Diffusion coefficient of a generalized exclusion process with up to 2 particles a site

Each site of an infinite chain holds 0 to 2 particles. Strings of adjacent sites change at these rates:
10 ⇌ 01: 3 both ways
11 ⇌ 02: 1 both ways
20 ⇌ 11: 1 both ways
21 ⇌ 12: 4 both ways
In equilibrium the sites are independent, and 0, 1, 2 have probabilities 1/7, 2/7, 4/7. Particles are conserved, so there is no gap: if nothing else is conserved, hydrodynamics predicts that a wave of small wave number k relaxes at the rate Dk². Bound the Green–Kubo coefficient D.

Bounds are rounded outwards (lower ones down, upper ones up). Percentages come from the printed bounds, and the one after “at least” is rounded down.

The density is 10/7, and the particle number's variance per site is χ = 26/49. By the Varadhan–Spohn formula, Dχ is the infimum of ΣPc(d + δG)². The sum is over the forward moves, of probability P, rate c and particle displacement d, and δG is the change in any weighted count G of local patterns. G = 0 gives Dχ ≤ (2/49)(3) + (4/49) + (4/49) + (8/49)(4) = 46/49, so D ≤ 23/13.

Upper bounds. Let N count a pattern, with * for any site. Scaling one count optimally removes b²/A, where b = ΣPc·d·δG and A = ΣPc·δG². For G = N(12) − N(21), the flux Pc splits by (d, δG) as (1, −1): 144/2401, (1, 0): 1422/2401, (1, 1): 80/343, (1, 2): 128/2401. The distinct gains from a pattern of up to 3 sites that contains no 0, alone or less its mirror image:
G | b | A | D ≤
N(12) | 48/343 | 160/343 | 1.691
N(112) | 96/2401 | 800/2401 | 1.761
N(122) | 192/2401 | 0.3123 | 1.731
N(12) − N(21) | 96/343 | 1216/2401 | 1.478
N(112) − N(211) | 192/2401 | 0.1594 | 1.694
N(122) − N(221) | 384/2401 | 0.3025 | 1.610
Together, N(12) − N(21) and N(1*2) − N(2*1) have A = [[1216,−464], [−464,1344]]/2401 and b = (96/343, 0). The weights −A⁻¹b = (−0.636, −0.220) remove b·A⁻¹b, and give D ≤ 1.434.

Lower bounds. Take other reversible rates a, of either sign, on the same moves, such that forward minus backward rates in a window equal h(window less its last site) − h(window less its first). Then ΣPa·δG = 0 for every G, and Cauchy–Schwarz gives Dχ ≥ (ΣPad)²/Σ(Pa²/c).
With each rule padded to 2 sites, take a = −1 for 10→01, 1 for 11→02, 1 for 20→11, 2 for 21→12. Then h = −[1] + [2], where brackets test a pattern. So Dχ ≥ (22/49)²/(50/147), and D ≥ 363/325.
With each rule padded to 4 sites, take a = 2 for 0100→0010, 6 for 0101→0011, 6 for 1100→1010, 10 for 1101→1011, 4 for 1102→1012, 4 for 2101→2011, −2 for 2102→2012, 5 for 0110→0020, 7 for 0111→0021, 10 for 0112→0022, 3 for 1110→1020, 5 for 1111→1021, 8 for 1112→1022, 2 for 2111→2021, 5 for 2112→2022, 5 for 0200→0110, 3 for 0201→0111, 7 for 1200→1110, 5 for 1201→1111, 2 for 1202→1112, 10 for 2200→2110, 8 for 2201→2111, 5 for 2202→2112, 7 for 0210→0120, 11 for 0211→0121, 10 for 0212→0122, 11 for 1210→1120, 15 for 1211→1121, 14 for 1212→1122, 10 for 2210→2120, 14 for 2211→2121, 13 for 2212→2122, and otherwise 0. Then h = 2[*1*] + 4[*11] − 2[*12] + 5[*2*] + 2[*21] + 5[*22] − 4[1*1] + 2[1*2] + 4[11*] − 4[111] − 10[112] + 2[12*] + 6[121] − 4[122] + 2[2*1] + 5[2*2] − 2[21*] − 10[211] − 6[212] + 5[22*] − 4[221] − 10[222]. So Dχ ≥ (1020/343)²/(12.25), and D ≥ 1.360.

Optimizing over all patterns, or all such rates, within a window:
sites | independent choices of a | D ≥ | D ≤ | seconds
2 | 2 | 1.117 | 1.478 | 0.01
3 | 2 | 1.117 | 1.434 | 0.01
4 | 8 | 1.361 | 1.425 | 0.1
5 | 16 | 1.375 | 1.423 | 1
6 | 54 | 1.408 | – | 0.7

So 1.408 ≤ D ≤ 1.423, a width of 1.1% of the upper bound. The uncorrelated estimate G = 0 is too high by at least 24%. With the same rates at other densities (a on 5 sites, G on 4):
density | bound from G = 0 | D ≥ | D ≤
26/103 | 1.879 | 1.725 | 1.739
14/19 | 1.487 | 1.061 | 1.106
78/43 | 2.607 | 2.481 | 2.498
666/343 | 3.363 | 3.341 | 3.344